Bounds from closed walks for the Hubbard model on the square lattice of plaquettes at n = 1

Spin-½ electrons move on an infinite two-dimensional lattice with sites A, B, C and D in each cell. Each cell's bonds, with the far end's cell offset in brackets, are of two types:
  α (in plaquettes): A–B, A–C, B–D, C–D, with t = 1
  β (between plaquettes): B–A(1,0), D–C(1,0), C–A(0,1), D–B(0,1), with t = 0.8
Each site has four bonds.

  H = −Σ_bonds t T_ij + Σ_sites U d_i,

with T_ij = Σ_σ (c†_iσ c_jσ + h.c.), n_i = n_i↑ + n_i↓ and d_i = n_i↑ n_i↓. Here U = 10. There is n = 1 electron per site, and e is the ground-state energy per site. What do closed walks prove about e and ⟨d⟩?

Bounds are rounded outwards (lower ones down, upper ones up). Gaps come from the printed bounds, as does the percentage after “at least”, which is rounded down.

The Langer–Mattis bound. The lattice is bipartite, with A and D on one side and B and C on the other, so averaging over particle–hole conjugation makes every ⟨n_iσ⟩ = ½. Then b_iσ = (2n_i,−σ − 1)c_iσ has {b, b†} = 1 and ⟨{c, b†}⟩ = 0, so c and b obey Pauli's principle as two orbitals would. Since d = (c†b + b†c)/4 + n_σ/2, H is quadratic in them apart from U/4 per site, and a level ε of the hopping matrix gives the block [[ε, 1.25], [1.25, 0]] for each spin. Filling the negative levels gives
  e ≥ 2.5 − avg √(ε² + 6.25),
where avg is the mean over that matrix's spectrum. The Fermi sea in a staggered magnetic field ±Δ has ⟨d_i⟩ = ¼ − m_i², m_i being its staggered shift of ⟨n_i↑⟩. With |U|m² ≥ 2Δm − Δ²/|U|,
  e ≤ 2.5 + Δ²/10 − avg √(ε² + Δ²).

At wave vector k the levels solve ε⁴ − (6.56 + 3.2 cos k₁ + 3.2 cos k₂)ε² + 2.56 + 1.28 cos 2k₁ − 2.56 cos(k₁ + k₂) − 2.56 cos(k₁ − k₂) + 1.28 cos 2k₂ = 0. Let w count the walks of j steps to each site, weighted by the product of their t. Then Σw², averaged over the start, is M_2j = avg ε^2j.
  From A (and likewise B, C and D), by j:
    1: 1 on B, C; 0.8 on B(−1,0), C(0,−1). Σw² = 3.28.
    2: 3.28 on A; 2 on D; 1.6 on D(−1,0), D(0,−1); 1.28 on D(−1,−1); 0.8 on A(−1,0), A(0,−1), A(0,1), A(1,0). Σw² = 24.0768.
    3: 7.2 on B, C; 6.048 on B(−1,0), C(0,−1); 2.4 on C(−1,0), B(0,−1), B(0,1), C(1,0); 1.92 on B(−1,−1), C(−1,−1), B(−1,1), C(1,−1); 0.8 on C(0,1), B(1,0); 0.64 on B(−2,0), C(0,−2). Σw² ≈ 216.72.
    4: 24.0768 on A; 18.24 on D; 15.744 on D(−1,0), D(0,−1); 13.5168 on D(−1,−1); 10.496 on 4 sites; 3.84 on 4 sites; 3.2 on D(0,1), D(1,0); 2.56 on 4 sites; 2.048 on D(−2,−1), D(−1,−2); 0.64 on 4 sites. Σw² ≈ 2147.2.
Carried on to j = 6, this gives M_2 = 3.28, M_4 = 24.0768, M_6 ≈ 216.72, M_8 ≈ 2147.2, M_10 ≈ 22510 and M_12 ≈ 244900. Numbers marked ≈ are rounded from exact fractions, which the later steps use.

In x = ε², the square root has negative even derivatives and positive odd ones. So Gauss's quadrature overestimates its mean, and Radau's, with an extra node at x = 0, underestimates it.
  One Gauss node, at M_2: e ≥ 2.5 − √(3.28 + 6.25) ≥ −0.5871.
  One Radau node, at M_4/M_2 = 7524/1025 with weight M_2²/M_4 = 1681/3762, and Δ = 4.7: 2.5 + 2.209 − (2081/3762) × 4.7 − (1681/3762)√(7524/1025 + 22.09) gives e ≤ −0.3149.
More nodes are zeros of the orthogonal polynomials P_(j+1) = εP_j − a_j P_(j−1), with a_j = 3.28, 4162/1025, 256160/85321, ≈3.5713, ≈3.1441, ≈3.2750. An equation with ≈ has rounded coefficients, and the nodes solve the exact one. Each sum is of weight × square root, and its bound is certified from unrounded values.
  Gauss, to M_6: 52025x² − 538084x + 512320 = 0 at 1.06095 and 9.28185; 0.73007 × 2.70388 + 0.26993 × 3.94105 ≈ 3.03783, so e ≥ −0.5379.
  Radau, to M_8, Δ = 4.7: x² − 13.914x + 36.063 ≈ 0 at 3.444511 and 10.469572; 0.402111 × 4.700000 + 0.424144 × 5.053168 + 0.173745 × 5.706100 ≈ 5.024599, so e ≤ −0.3155.
  Gauss, to M_10: x³ − 17.058x² + 68.581x − 30.962 ≈ 0 at 0.51558, 5.37958 and 11.16304; 0.57675 × 2.60107 + 0.30122 × 3.41022 + 0.12203 × 4.17289 ≈ 3.03661, so e ≥ −0.5367.
  Radau, to M_12, Δ = 4.7: x³ − 20.333x² + 114.15x − 149.07 ≈ 0 at 1.87350, 6.85830 and 11.60140; 0.31859 × 4.70000 + 0.36596 × 4.89525 + 0.22460 × 5.38036 + 0.09085 × 5.80443 ≈ 5.02460, so e ≤ −0.3156.
Walks of 16, 24 or 32 steps give −0.5366 ≤ e ≤ −0.3156, in <0.1 s. By Radau's rule the lower formula is at most −0.5365.

Anderson's bound instead spreads one cell of H − μN over equivalent terms of an operator h on the sites A00 B00 C00 D00 B01 C10, numbered from 1, and takes its lowest level over all particle numbers. Sites are named by position, so B10 is site B of cell (1,0). The best weights, at μ = 5.01, round to
  h = −0.42(T_12 + T_13)/2 − 3.58(T_24 + T_34)/2 − 3.2(T_45 + T_46)/2 − 0.07 d_1 + 5.94(d_2 + d_3)/2 + 31.49 d_4 + 2.64(d_5 + d_6)/2 + 0.03 n_1 − 2.98(n_2 + n_3)/2 − 15.76 n_4 − 1.33(n_5 + n_6)/2.
With 0, 1, 2, … electrons the lowest levels are about 0.00, −16.51, −19.48, −20.73, −21.54, −22.097, −22.144, −22.107, −21.56, −20.76, −19.52, −16.56, −0.08. The proved minimum gives e ≥ [−22.1439 + 5.01 × 4]/4 ≥ −0.5260.
Below, U varies, and the best bounds' gap is relative to |upper bound|.
U | Langer–Mattis | cluster | upper bound | gap
2.5 | −1.0506 | −1.2806 | −0.8944 | 17%
5 | −0.8087 | −0.9298 | −0.5730 | 41%
10 | −0.5366 | −0.5260 | −0.3156 | 67%
20 | −0.3075 | −0.2464 | −0.1622 | 52%
40 | −0.1612 | −0.1141 | −0.0817 | 40%
The cluster is better at U = 10, 20 and 40. At large U the two formulas tend to −6.56/|U| and −3.28/|U|.

At U = 10, a matrix-product state of bond dimension 120 on independent strips improves the upper bound to −0.3344, so at least 8% of the gap between the two 32-step bounds lies on the upper side. Thus −0.5260 ≤ e ≤ −0.3344. The lower bound comes from the cluster, as worked above. Since e is concave in U with slope ⟨d⟩, the chord to U = 20 gives ⟨d⟩ ≥ (−0.2464 + 0.3344)/10 ≥ 0.008, and that to U = 5 gives ⟨d⟩ ≤ (−0.3344 + 0.8087)/5 ≤ 0.095. Uncertified, the lower formula's slope is 0.038, and the best trial state has 0.029.